Thermal correlation of the spin-½ XY model on the chain with third neighbours at T = 8

The infinite chain with third neighbours has a site at each integer. Sites that differ by 1 share a bond of type 1, and those that differ by 3 share a bond of type 2. Each site has Pauli matrices X, Y, Z, and H is the sum of XᵢXⱼ + YᵢYⱼ over bonds of type 1 and −(1/2) XᵢXⱼ − (1/2) YᵢYⱼ over bonds of type 2. Bound ⟨X₁X₂⟩, where spin 1 is on the site at 0 and spin 2 is on the site at 1, in any equilibrium state at temperature T = 8 that has all of H's symmetries.

Bounds are rounded outwards (lower ones down, upper ones up), unless marked "about". Gaps come from the printed numbers.

In equilibrium no local operator a can lower the free energy, which gives the energy–entropy balance ⟨a†[H,a]⟩/T ≥ ⟨a†a⟩ ln(⟨a†a⟩/⟨aa†⟩). The right side is convex, and so at least its tangent (1 + t)⟨a†a⟩ − c⟨aa†⟩ whenever c ≥ eᵗ.

Let spins 3, 4, 5, 6, 7 and 8 be those at positions −1, 3, −3, 2, 4 and −2. Then [H, X₁] = −2iZ₁Y₂ − 2iZ₁Y₃ + iZ₁Y₄ + iZ₁Y₅ and [H, Z₁] = −2iY₁X₂ − 2iY₁X₃ + 2iX₁Y₂ + 2iX₁Y₃ + iY₁X₄ + iY₁X₅ − iX₁Y₄ − iX₁Y₅, and so on. Symmetry, with complex conjugation, reduces the averages needed below to m₁ = ⟨X₁X₂⟩, m₂ = ⟨Z₁Z₂⟩, m₃ = ⟨X₁X₄⟩, m₄ = ⟨X₂X₃⟩ and m₅ = ⟨X₂X₅⟩. Each inequality is scaled to whole numbers.

For a lower bound:
a = X₂ − X₁ − iY₁Z₂ + iZ₁Y₂ has ⟨a†a⟩ = 4 − 8m₁ − 4m₂, ⟨aa†⟩ = 4 + 4m₂ and ⟨a†[H,a]⟩ = 8 − 32m₁ − 8m₂ + 16m₃ + 8m₄ − 8m₅, and with t = 1/2, c = 5/3 gives 5 + 24m₁ + 35m₂ + 6m₃ + 3m₄ − 3m₅ ≥ 0.
a = Z₂ − iX₁Y₂ + iY₁X₂ − Z₁ has ⟨a†a⟩ = 4 − 8m₁ − 4m₂, ⟨aa†⟩ = 4 + 8m₁ − 4m₂ and ⟨a†[H,a]⟩ = 16 − 48m₁ − 16m₂ + 16m₃ + 8m₄ − 8m₅, and with t = 1, c = 11/4 gives 5 + 32m₁ − 5m₂ + 2m₃ + m₄ − m₅ ≥ 0.
The positive operator (1 − X₂X₄)(1 − X₁X₄) gives 1 + m₁ − m₃ − m₄ ≥ 0.
The positive operator (1 + X₂X₅)(1 − X₁X₅) gives 1 − m₁ − m₃ + m₅ ≥ 0.
Added with weights 1, 7, 10, 10, these make 60 + 248m₁ ≥ 0. So m₁ ≥ −15/62, about −0.242.

For an upper bound:
a = Z₂ + iX₁Y₂ − iY₁X₂ − Z₁ has ⟨a†a⟩ = 4 + 8m₁ − 4m₂, ⟨aa†⟩ = 4 − 8m₁ − 4m₂ and ⟨a†[H,a]⟩ = −16 − 48m₁ + 16m₂ + 16m₃ − 8m₄ + 8m₅, and with t = 0, c = 1 gives −2 − 22m₁ + 2m₂ + 2m₃ − m₄ + m₅ ≥ 0.
a = X₂ − X₁ + iY₁Z₂ − iZ₁Y₂ has ⟨a†a⟩ = 4 + 4m₂, ⟨aa†⟩ = 4 − 8m₁ − 4m₂ and ⟨a†[H,a]⟩ = −8 − 16m₁ − 8m₂ + 16m₃, and with t = 1/4, c = 9/7 gives −3 − 43m₁ − 39m₂ + 7m₃ ≥ 0.
The positive operator (1 + X₂X₄)(1 − X₁X₄) gives 1 − m₁ − m₃ + m₄ ≥ 0.
The positive operator (1 − X₂X₅)(1 − X₁X₅) gives 1 + m₁ − m₃ − m₅ ≥ 0.
Added with weights 18, 1, 18, 18, these make −3 − 439m₁ − 3m₂ + 7m₃ ≥ 0. As no m exceeds 1 in size, m₁ ≤ 7/439, about 0.016.

Imposing this for every a on k connected sites, at 12 equally spaced t up to ±0.55, with stationarity and positive density matrices on k + 1 sites, is a semidefinite program. Gaps are relative to the size of a 14-site cluster's uncertified −0.12.
k | shapes of k sites | unknown averages | m₁ ≥ | m₁ ≤ | gap | time
1 | 1 | 4 | −1.000 | 0.502 | 1252% | 0.2 s
2 | 2 | 10 | −0.196 | −0.073 | 103% | 0.2 s
3 | 4 | 125 | −0.154 | −0.095 | 49% | 3 s

At k = 3, the range is [−0.655, 0.655] without the balance inequalities, [−0.270, −0.094] with only the negative t, [−0.154, −0.082] with only the positive t, and [−0.158, −0.095] with four t up to ±0.45. Leaving out stationarity changes neither end by as much as 0.001. At other temperatures, with the t spaced to suit, it is [−0.033, −0.029] at T = 32, [−0.069, −0.055] at T = 16, [−0.347, −0.131] at T = 4 and [−0.531, −0.120] at T = 2.